Bounds on ground-state correlations in the infinite-U Hubbard model on a chain with 10-rings and six sites per cell at n = 5/6

Spin-½ electrons move on an infinite one-dimensional lattice with sites A, B, C, D, E and F in each cell, and the operators c are projected so that no site is doubly occupied. Each cell's bonds, with the far end's cell offset in brackets, are of three types:
  α: A–E, B–E, A–C(1), C–B(1)
  β: C–D, E–F
  γ: D–F
Coordination numbers are 2 for A, B, D and F, and 3 for C and E.

  H = −Σ_bonds t T_ij,

with T_ij = Σ_σ (c†_iσ c_jσ + h.c.) and n_i = n_i↑ + n_i↓. Here t = 1. There are n = 5/6 electrons per site, or 5 per cell, and e is the ground-state energy per site. What can be proved about ⟨S(C0)·S(B1)⟩ and ⟨n(B0)⟩, with S_i the spin at i, and about other local means, in any ground state averaged over the translations and point symmetries of H? Sites are named by position, so B1 is site B of cell 1.

Bounds and proved ranges are rounded outwards (lower ends down, upper ends up), and a tiny safety margin can shift even round values. Percentages and ratios come from the printed numbers.

Averaging also over spin rotations changes none of the means bounded here. The state's expectation values (moments) have the given density, and obey four more kinds of constraint. Minimizing and maximizing a mean over all symmetric moments that do so is a semidefinite program, whose dual certifies the range.

Positivity: ⟨O†O⟩ ≥ 0 for every O on one bond, and for all linear combinations of the following. Operators are taken from windows: those of radius 0 to 7, counted in bonds, around the site D0 hold 1, 3, 6, 10, 16, 22, 28 and 34 sites. The largest supplies c_i. That of radius 2 supplies S_i; n_i; c†_i c_j; c_i c_j; ñ_i c_j; S_i c_j; S_i S_j; S_i c_l; ñ_i c_l. Here a pair i, j is a bond; l is two bonds from i; ñ_i = n_i − 2/3. Adjoints and all spin components are included. Positivity is also imposed for all O on the sites A0 D0 E0 F0. These involve 796 moments and give e ≥ −0.3986.

Energy: a ground state lies below every trial state. Uncorrelated sites, filled at random, have energy 0. A Fermi sea with one fixed spin direction on each site (a net spin of 0.42 per site) gives e ≤ −0.3561. Matrix-product states of bond dimension 16, 40 and 100 give e ≤ −0.3561, −0.3592 and −0.3617. So the moments' energy is held below −0.3617.

Stationarity: ⟨[H, O]⟩ = 0 for every number-conserving O. A search among O of low degree gave 23 independent equations with no new moments. Examples follow. We write S_ij = ½ c†_i σ c_j + h.c. (σ being the Pauli matrices).
O = Σ_σ c†_iσ c_jσ − h.c., with i = D0, j = C0, gives after merging equivalent terms
  −2⟨n(C0)⟩ + 2⟨n(D0)⟩ − ⟨T(C0,F0)⟩ + 2⟨T(D0,B1)⟩ + 0.5⟨n(D0) T(C0,F0)⟩ − 2⟨S(D0)·S(C0,F0)⟩ − ⟨n(C0) T(D0,B1)⟩ + 4⟨S(C0)·S(D0,B1)⟩ = 0.
From the best trial state's unrounded means these terms are about −1.5577, 1.7403, −0.0262, 0.0131, 0.0095, 0.2586, 0.0012 and −0.4391, with sum −0.0003. Without stationarity, the moments found at the lowest and highest ⟨S(C0)·S(B1)⟩ make it −0.34 and −0.35.
O = Σ_σ c†_iσ c_jσ − h.c., with i = E0, j = A0, gives after merging equivalent terms
  −2⟨n(A0)⟩ + 2⟨n(E0)⟩ − ⟨T(A0,B0)⟩ − ⟨T(A0,F0)⟩ + ⟨T(E0,C1)⟩ + 0.5⟨n(E0) T(A0,B0)⟩ − 2⟨S(E0)·S(A0,B0)⟩ + 0.5⟨n(E0) T(A0,F0)⟩ − 2⟨S(E0)·S(A0,F0)⟩ − 0.5⟨n(A0) T(E0,C1)⟩ + 2⟨S(A0)·S(E0,C1)⟩ = 0.
From the best trial state's unrounded means these terms are about −1.70, 1.56, −0.01, −0.01, −0.04, −0.001, 0.21, −0.0006, 0.22, 0.03 and −0.26, which cancel to two decimals. Without stationarity, the moments found at the lowest and highest ⟨S(C0)·S(B1)⟩ make it −0.04 and 0.05.

Stability: the state is a ground state of H − μN for some chemical potential μ, so ⟨O†[H − μN, O]⟩ ≥ 0. This is imposed for linear combinations of one-site operators from the window of radius 2. Since μ is unknown, they have to conserve N. For Hermitian O it is the sum rule ⟨[O, [H, O]]⟩ ≥ 0:
  O = n(C0) gives ⟨T(C0,D0)⟩ + 2⟨T(C0,B1)⟩ ≥ 0.

The table has the proved ranges as constraints are added, and then as some are weakened again.
constraints | ⟨S(C0)·S(B1)⟩ | ⟨n(B0)⟩ | seconds
single bonds and energy | −0.596 to 0.199 | 0.704 to 0.957 | 0.1
positivity and energy | −0.364 to 0.192 | 0.704 to 0.957 | 4
+ stationarity | −0.349 to 0.180 | 0.764 to 0.936 | 4
+ stability | −0.349 to 0.180 | 0.764 to 0.936 | 4
all four, with the mean-field ceiling −0.3561 | −0.356 to 0.183 | 0.757 to 0.944 | 4
no energy ceiling | −0.462 to 0.232 | 0.499 to 1.000 | 3
no energy ceiling and no stability | −0.462 to 0.232 | 0.499 to 1.000 | 3
For ⟨S(C0)·S(B1)⟩, stationarity narrows the range by 4.9%. With no ceiling it is 1.3 times as wide. For ⟨n(B0)⟩, stationarity narrows the range by 32%. With no ceiling it is 2.9 times as wide.

With all constraints, the proved ranges are these, beside uncertified values.
mean | bonds apart | proved range | best trial state | mean field
⟨n(B0)⟩ | 0 | 0.764 to 0.936 | 0.851 | 0.839
⟨n(D0)⟩ | 0 | 0.778 to 0.974 | 0.870 | 0.890
⟨n(C0)⟩ | 0 | 0.723 to 0.817 | 0.779 | 0.771
⟨T(D0,F0)⟩ | 1 | −0.047 to 0.443 | 0.236 | 0.178
⟨T(C0,D0)⟩ | 1 | 0.161 to 0.436 | 0.318 | 0.290
⟨T(C0,B1)⟩ | 1 | 0.214 to 0.472 | 0.325 | 0.345
⟨T(D0,B1)⟩ | 2 | −0.300 to 0.249 | 0.007 | −0.201
⟨S(C0)·S(B1)⟩ | 1 | −0.349 to 0.180 | −0.126 | 0.154
⟨S(C0)·S(D0)⟩ | 1 | −0.508 to 0.183 | −0.187 | 0.166
⟨S(D0)·S(F0)⟩ | 1 | −0.697 to 0.237 | −0.214 | 0.196
⟨S(D0)·S(B1)⟩ | 2 | −0.413 to 0.193 | −0.057 | 0.184
⟨S(A0)·S(B2)⟩ | 2 | −0.641 to 0.219 | −0.092 | 0.173
⟨n(C0) n(D0)⟩ | 1 | 0.564 to 0.738 | 0.653 | 0.665
⟨n(D0) n(F0)⟩ | 1 | 0.557 to 0.948 | 0.744 | 0.785
⟨n(C0) n(B1)⟩ | 1 | 0.526 to 0.726 | 0.637 | 0.617
⟨n(D0) n(B1)⟩ | 2 | 0.684 to 0.777 | 0.730 | 0.737

The sign of the spin correlation is left open for ⟨S(C0)·S(B1)⟩, ⟨S(C0)·S(D0)⟩, ⟨S(D0)·S(F0)⟩, ⟨S(D0)·S(B1)⟩ and ⟨S(A0)·S(B2)⟩. The ranges exclude none of the mean-field values. The energy itself is known to 10% of the 0.3617 gained over the uncorrelated sites: −0.3986 ≤ e ≤ −0.3617.